The spin of six strongly repelling electrons on a seven-site cluster with 17 bonds

The seven sites have one orbital each, and the 17 bonds are 1–2–3–4–5–6, 1–5, 1–6, 1–7, 2–4, 2–6, 2–7, 3–5, 3–6, 3–7, 4–6, 4–7 and 5–7. The Hamiltonian is H = −t Σ hᵢⱼ + U Σ nᵢ↑nᵢ↓, where hᵢⱼ = Σσ (c†ᵢσ cⱼσ + h.c.) hops along a bond. Here t = −1, so energies are in units of |t|.

This finite Hubbard model holds six electrons, and E(S) is its lowest energy with total spin S. Which spin does the ground state have at large U, and from which U on can that be proved?

Each U that suffices for the proof is rounded up, as are bounds marked ≤, and any U up to which a trial state wins is rounded down. Ratios and percentages come from the printed numbers.

The one-electron levels are −2.2458, −2, −1, 0 (twice), 0.3649 and 4.8809. The fully polarized state fills the lowest six, for an energy of −4.8809 at any U. There is one hole, and the product of the matrix elements −t is positive around every loop, so Nagaoka's theorem puts that state among the lowest at U = ∞. Let T be the hopping, P project on states with no doubly occupied site, and Q = 1 − P. At U = ∞ only PTP is left.

S | multiplets in P | in Q | lowest of T | lowest of PTP
0 | 35 | 455 | −10.4916 | −3.4495
1 | 63 | 525 | −9.4916 | −3.9322
2 | 35 | 105 | −7.4916 | −4.4780
3 | 7 | 0 | −4.8809 | −4.8809

The septet wins at U = ∞, and since that state feels no repulsion, its energy E* ≈ −4.8809 is an upper bound at every U. For another spin, let γ be the height of PTP above E*, and κ the depth of T below E*, so that Q(H − E*)Q ≥ U − κ. With B = QTP, the Schur complement shows that this spin lies above E* once U > κ + ‖B(PTP − E*)⁻¹B†‖, and more crudely once U > κ + ‖B‖²/γ. For S = 2 the crude value is about 2.6107 + 20.00/0.4029. Keeping all of QHQ gives the exact U at which the spin passes E*. Each value is rounded up and verified (0.4 s in all), and covers every larger U.

S | κ | γ | ‖B‖² | U that suffices: crude | with the resolvent | with all of QHQ
0 | 5.6107 | 1.4314 | 32.00 | 28.0 | 15.3 | 8.52
1 | 4.6107 | 0.9487 | 28.00 | 34.2 | 17.2 | 11.4
2 | 2.6107 | 0.4029 | 20.00 | 52.3 | 20.4 | 16.3

So the ground state is a septet for every U ≥ 16.3. The crude test asks for 3.2 times that, and the resolvent for 1.25 times. Trial states show where full polarization fails. Moving the top electron to the lowest orbital with its spin reversed gains 2.6107, and costs U times the double occupancy Σ⟨nᵢ↑⟩⟨nᵢ↓⟩ = 0.3107×0.3107 + 4×0.8479×0.0979 + 2×0.6488×0.1487 ≈ 0.622. A Gutzwiller factor g on the doubly occupied amplitudes trades one for the other.

g | ⟨T⟩ − E* ≤ | double occupancy ≤ | beats E* for U <
1 | −2.6107 | 0.62176 | 4.19
0.7 | −2.4238 | 0.44613 | 5.43
0.5 | −1.9466 | 0.29127 | 6.68
0.3 | −1.0108 | 0.12888 | 7.84
0.2 | −0.3599 | 0.06170 | 5.83
0.1 | 0.3762 | 0.01618 | never

The best state with one reversed spin beats E* up to U = 16.2. The threshold for full polarization therefore lies between 16.2 and 16.3. The table's best Gutzwiller state gets to 48% of the latter. Uncertified values of E(S) − E*, for the spins that depend on U, are:

U | S = 0 | S = 1 | S = 2
0.5 | −4.927 | −4.070 | −2.313
1 | −4.298 | −3.572 | −2.041
2 | −3.197 | −2.705 | −1.581
5 | −1.002 | −1.084 | −0.750
10 | 0.237 | −0.128 | −0.233
20 | 0.876 | 0.401 | 0.074
50 | 1.204 | 0.728 | 0.269

Other electron numbers N < 7 go the same way. Near ties at U = ∞ are left undecided.

N | E* | other S | κ | γ | ‖B‖² | U with the resolvent | with all of QHQ
2 | −4.2458 (S = 1) | 0 | 0.2458 | 0.3186 | 19.59 | 6.84 | 2.35
3 | −5.250 (S = 1/2 or 3/2, within 0.01) | – | – | – | – | – | –
4 | −5.7640 (S = 0) | 1 | 1.7276 | 0.0911 | 23.48 | 52.7 | 48.6
4 | the same | 2 | −0.5182 | 0.5182 | 0.00 | 0 | 0
5 | −6.0627 (S = 1/2) | 3/2 | 1.4289 | 0.4837 | 22.65 | 13.2 | 9.11
5 | the same | 5/2 | −0.8169 | 0.8169 | 0.00 | 0 | 0